The 3dδ level of LiH³⁺ at R = 3 bohr

An electron in ℝ³ has H = −½Δ − 3/r_A − 1/r_B in atomic units, with A and B fixed 3 apart. In ξ = (r_A+r_B)/3 and η = (r_B−r_A)/3, 3dδ has axial angular momentum m = 2, no node in ξ and no node in η. We enclose the 3dδ eigenvalue E.

Bounds are rounded outwards (lower ones down, upper ones up). Gaps and percentages come from the printed numbers, unless stated otherwise.

At R = 0 the level is the 3d state of charge 4, at −8/9. At large R, 3dδ becomes A's n = 3 parabolic state with n₁ = 0, n₂ = 0, at −1/2.

With E = −(2/9)p², 2r_Ar_B(H−E) splits into
X = −∂(ξ²−1)∂ + 4/(ξ²−1) + p²(ξ²−1) − 12ξ on ξ > 1 and Y = −∂(1−η²)∂ + 4/(1−η²) + p²(1−η²) − 6η on |η| < 1.
Let α be X's lowest eigenvalue, and β Y's lowest. Both grow with p, and they cancel at the p of 3dδ. So any p and λ with α ≥ λ ≥ −β prove E ≥ −(2/9)p², and the reverse inequalities prove the reverse.

For a lower bound take p = 1.85 and λ = −7.85, and put ν = 12/2p = 120/37 and x = 3.7(ξ−1). Expand in Laguerre functions, f = x e^(−x/2) Σ cₖLₖ⁽²⁾(x), whose squared norms go as the binomials C(k+2,2). X is the diagonal 7.4(k+3/2) − ν(ν−1) − 12, plus D†D with D = x d/dx + x/2 − 83/37, minus 7.4/(x+7.4). D†D is a sum of squares that link neighbouring k. The last term is −1 plus more squares, since f²x/(x+7.4) is the minimum of (f−d)² + xd²/7.4 over a second series d with coefficients dₖ. Dropping the squares that reach k ≥ 2 can only lower X + 7.85. It leaves a diagonal tail ≥ 13.4 and this form, exact in the proof and rounded here:
−1.325c₀² + 18.22c₁² + (1.243c₀ + 3c₁)² + (c₀ − d₀)² + 3(c₁ − d₁)² + 0.4054(d₀ − d₁)².
Gaussian elimination, here and below on the exact form, gives the pivots 1.41 (d₀), 0.509 (c₀), 3.12 (d₁), 2.63 (c₁). Each negative one counts an eigenvalue under λ, and with no negative pivot, α ≥ −7.85.

On series Σ (2l+1)uₗPₗ⁽²⁾(η) of associated Legendre functions, Y − 7.85 has the form Σ C(l+2,4)[(2l+1)(l²+l−13.85)uₗ² + 6(l+3)(uₗ−uₗ₊₁)² + 3.4225(l+3)(l+4)(uₗ−uₗ₊₂)²/(2l+3)]. Dropping the squares that reach l ≥ 6 leaves a tail ≥ 28.15 and this symmetric 4×4 band matrix:
l | diagonal | to l+1 | to l+2 | pivot
2 | 5.418 | −30 | −14.67 | 5.42
3 | 225.1 | −180 | −79.86 | 59.0
4 | 1655 | −630 | – | 458
5 | 6928 | – | – | 4709
With no negative pivot, β ≥ 7.85 and E ≥ −(2/9)(1.85)² ≥ −0.7606.

For an upper bound keep every square, but set the coefficients with k ≥ 2 or l ≥ 6 to zero, which can only raise α and β. At p = 1.84, λ = −7.92 and ν = 75/23, X + 7.92 gives
−1.412c₀² + 17.84c₁² + (1.261c₀ + 3c₁)² + 3(0.2609c₁)² + (c₀ − d₀)² + 3(c₁ − d₁)² + 0.4076(d₀ − d₁)² + 1.630d₁²,
which is about −0.41 at (d₀, c₀, d₁, c₁) = (6, 8, 0, −1), so α < −7.92. Y − 7.92 gives Σ C(l+2,4)[(2l+1)(l²+l−13.92)uₗ² + 6(l+3)(uₗ−uₗ₊₁)² + 3.3856(l+3)(l+4)(uₗ−uₗ₊₂)²/(2l+3)], which is about −1649 at (u₂, u₃, u₄, u₅) = (200, 31, 5, 1). So β < 7.92 and E < −0.7523.

Keeping N Laguerre and L Legendre terms, and tuning p, gives these bounds on E. The spreads are the distances between the two bounds on α, and on β, at the true p.
N | L | α spread | β spread | lower | upper | gap/(−E) | time
0 | 0 | – | – | −1.56 | none | – | 5 ms
2 | 2 | 0.004 | 4 | −1.06 | −0.74 | 42% | 7 ms
2 | 4 | 0.004 | 0.03 | −0.7556 | −0.7536 | 0.27% | 6 ms
3 | 6 | 3×10⁻⁵ | 3×10⁻⁵ | −0.7537164 | −0.7537129 | 0.00046% | 7 ms
4 | 8 | 1×10⁻⁶ | 9×10⁻⁹ | −0.753713507 | −0.753713449 | 7.7×10⁻⁶% | 7 ms
The first row, with no squares, solves 6p + 6/p − 36/p² = 13. With long cuts but one whole group of squares omitted, the bound is −1.06 without 6(1−η) (41% too low), −0.956 without p²(1−η²) (27% too low), −0.806 without D†D (6.9% too low) and −0.771 without the differences of the dₖ (2.3% too low).

Uncertified, the eigenfunctions of X and Y for 3dδ have ⟨ξ⟩ = 2.040, ⟨ξ²⟩ = 4.490, ⟨η⟩ = 0.301 and ⟨η²⟩ = 0.211. So ⟨1/r_A⟩ = (2/3)(2.040 + 0.301)/(4.490 − 0.211) = 0.365, ⟨1/r_B⟩ = (2/3)(2.040 − 0.301)/(4.490 − 0.211) = 0.271. Their unrounded values give ⟨−½Δ⟩ = 0.612 and, by the virial theorem, dE/dR = 0.047.

Stretching LiH³⁺ in 3dδ, cuts that reach a gap of 0.01% before rounding give:
R | p | N | L | E
1.5 | 0.97 | 3 | 4 | [−0.83382, −0.83377]
3 | 1.8 | 3 | 5 | [−0.75378, −0.75371]
5 | 2.9 | 3 | 7 | [−0.67887, −0.67885]
8 | 4.5 | 3 | 8 | [−0.61920, −0.61916]
12 | 6.5 | 3 | 10 | [−0.58145, −0.58143]
25 | 13 | 2 | 14 | [−0.53981, −0.53976]